Bosons with three-body repulsion on the honeycomb bilayer at filling 1

Each site of the infinite honeycomb bilayer (one layer directly above the other) holds any number of bosons, n = b†b. A site has 3 in-plane bonds and 1 interlayer bond.
H = −Σ_in-plane K_ij − 2 Σ_interlayer K_ij + Σ u_i, with K_ij = b_i†b_j + h.c. and u = (4/3)n(n − 1)(n − 2).
Bound e, the lowest energy per site at mean density ⟨n⟩ = 1.

Bounds and percentage ranges are rounded outwards (lower ends down, upper ends up). Gaps and other percentages come from the printed numbers.

Anderson's bound writes H as a sum of overlapping cluster Hamiltonians h, each at least its lowest level. A chemical potential handles the density: replacing u by v = u + 3.5n shifts e by 3.5. Each h conserves N = Σ n, so small N can be diagonalized (levels at or near the minimum are rounded down, to certified floors). For the tail of large N, h is bounded by a sum of one-site floors, since ±K_ij ≤ n_i + n_j.
An in-plane bond has h = −K₁₂ + 0.2(v₁ + v₂). On |1, 1⟩, |2, 0⟩ (symmetrized) it is [1.4, −2; −2, 1.4]. For N = 0…4 the lowest levels are 0, −0.3, −0.6001, −0.598, −0.128. For whole n the floor is (4/15)n³ − 0.8n² + (7/30)n ≥ n − 2.6 on each end, so h ≥ N − 5.2, which is at least −0.2 from N = 5 on.
An interlayer bond has 2 times the h of an in-plane bond.
So e ≥ −3.5 + 3/2 × (−0.6001) + 1/2 × (−1.2002) ≥ −5.001.

For the star of bonds around a site, let h be 0.57u + 1.9n at the centre, plus the mean of 0.26u + 1.23n − 1.5K over its 3 in-plane neighbours, plus 0.17u + 0.81n − K for its interlayer neighbour. For N = 0…8 the lowest levels are 0, −0.231, −0.462, −0.626, −0.711, −0.7134, −0.629, −0.448, −0.152, and none is below 0.286 from there to N = 12. For whole n the floor is 0.76n³ − 2.28n² + 0.92n ≥ 0.7n − 2.6 on the centre, (26/225)n³ − (26/75)n² + (127/900)n ≥ 0.7n − 503/300 on each of 3 tips and (17/75)n³ − 0.68n² + (79/300)n ≥ 0.7n − 1.78 on one tip, so h ≥ 0.7N − 9.41, which is at least −0.31 from N = 13 on. The stars add up to H with u replaced by u + 3.94n, so e ≥ −3.94 − 0.7134 ≥ −4.654.

Trial states bound e from above. The best Gutzwiller product of one-site states that was found has probabilities P(0), P(1), … ≈ 0.304, 0.428, 0.233, 0.034, 0.001, <0.001, … with |⟨b⟩| = 0.97. From its unrounded amplitudes, on-site energy 0.3134 and hopping −4.7463 give e ≤ −4.432. Products of clusters of 2 sites, holding all the interlayer bonds, give −4.461. Those of 4 sites, holding 1/3 of the in-plane bonds and all the interlayer bonds, give −4.472.

In the table, a cluster's bonds first have equal weights within a class, each with its share of its ends. Then each u, n and bond gets its own weight. The chemical potential is optimized for every entry. Sectors up to the listed N are certified one by one, on symmetric states, which hold the lowest level by Perron–Frobenius. Gaps from the reweighted bounds to −4.472 are relative to T = 4.76, the size of the hopping energy in the cluster product.
clusters | sites | N ≤ | states in the largest sector | e ≥ (equal) | e ≥ (reweighted) | gap | seconds
bonds | 2, 2 | 24 | 13 | −5.001 | −5.001 | 11% | 0.2
4-rings | 4 | 10 | 76 | −4.717 | −4.717 | 5.1% | 0.05
stars | 5 | 13 | 564 | −4.655 | −4.654 | 3.8% | 0.5
two 4-rings on one bond | 6 | 15 | 3936 | −4.634 | −4.626 | 3.2% | 0.9

Once averaged over the lattice's symmetries, a state has the same ⟨n⟩, ⟨u⟩ and ⟨K⟩ throughout each class, and reweighting exploits that. The optimum of the equally weighted two 4-rings on one bond has these uncertified averages:
part | averages | its best share of the class's u or K
α: 4 sites of degree 2 | ⟨n⟩ = 1.00, ⟨u⟩ = 0.201 | 0.36
β: 2 sites of degree 3 | ⟨n⟩ = 1.00, ⟨u⟩ = 0.226 | 0.64
4 in-plane bonds α–β | ⟨K⟩ = 1.94 | 1.00
2 interlayer bonds α–α | ⟨K⟩ = 1.95 | 0.24
1 interlayer bond β–β | ⟨K⟩ = 1.92 | 0.76
After reweighting, ⟨u⟩ = 0.218 on sites, ⟨K⟩ = 1.94 on in-plane bonds and ⟨K⟩ = 1.94 on interlayer bonds. Leaving the weights of n, of u or of the bonds unoptimized gives −4.632, −4.633 or −4.634. With all weights free, also making equivalent sites agree on every P(n) up to n = 4 adds nothing visible. At the reweighted optimum (−4.626) the 6-site cluster has N = 6, and P(n) ≈ 0.287, 0.453, 0.235, 0.025, <0.001, … on a site of degree 3, against 0.299, 0.436, 0.233, 0.031, 0.001, <0.001, … in the cluster product. Thus −4.626 ≤ e ≤ −4.472, and the Gutzwiller bound is too high by 0.84% to 4.1% of T.

With the hopping scaled by s, using reweighted two 4-rings on one bond:
s | e ≥ | Gutzwiller e ≤ | its largest |⟨b⟩|
1/4 | −1.079 | −0.997 | 0.92
1/2 | −2.234 | −2.102 | 0.95
3/4 | −3.421 | −3.255 | 0.97
5/4 | −5.842 | −5.626 | 0.98
3/2 | −7.064 | −6.829 | 0.98
2 | −9.522 | −9.256 | 0.99
As e is concave in s, the true hopping energy at s = 1 is at least (−9.522 + 4.472)/1 = −5.05 and at most (−4.472 + 1.079)/0.75 = −4.524.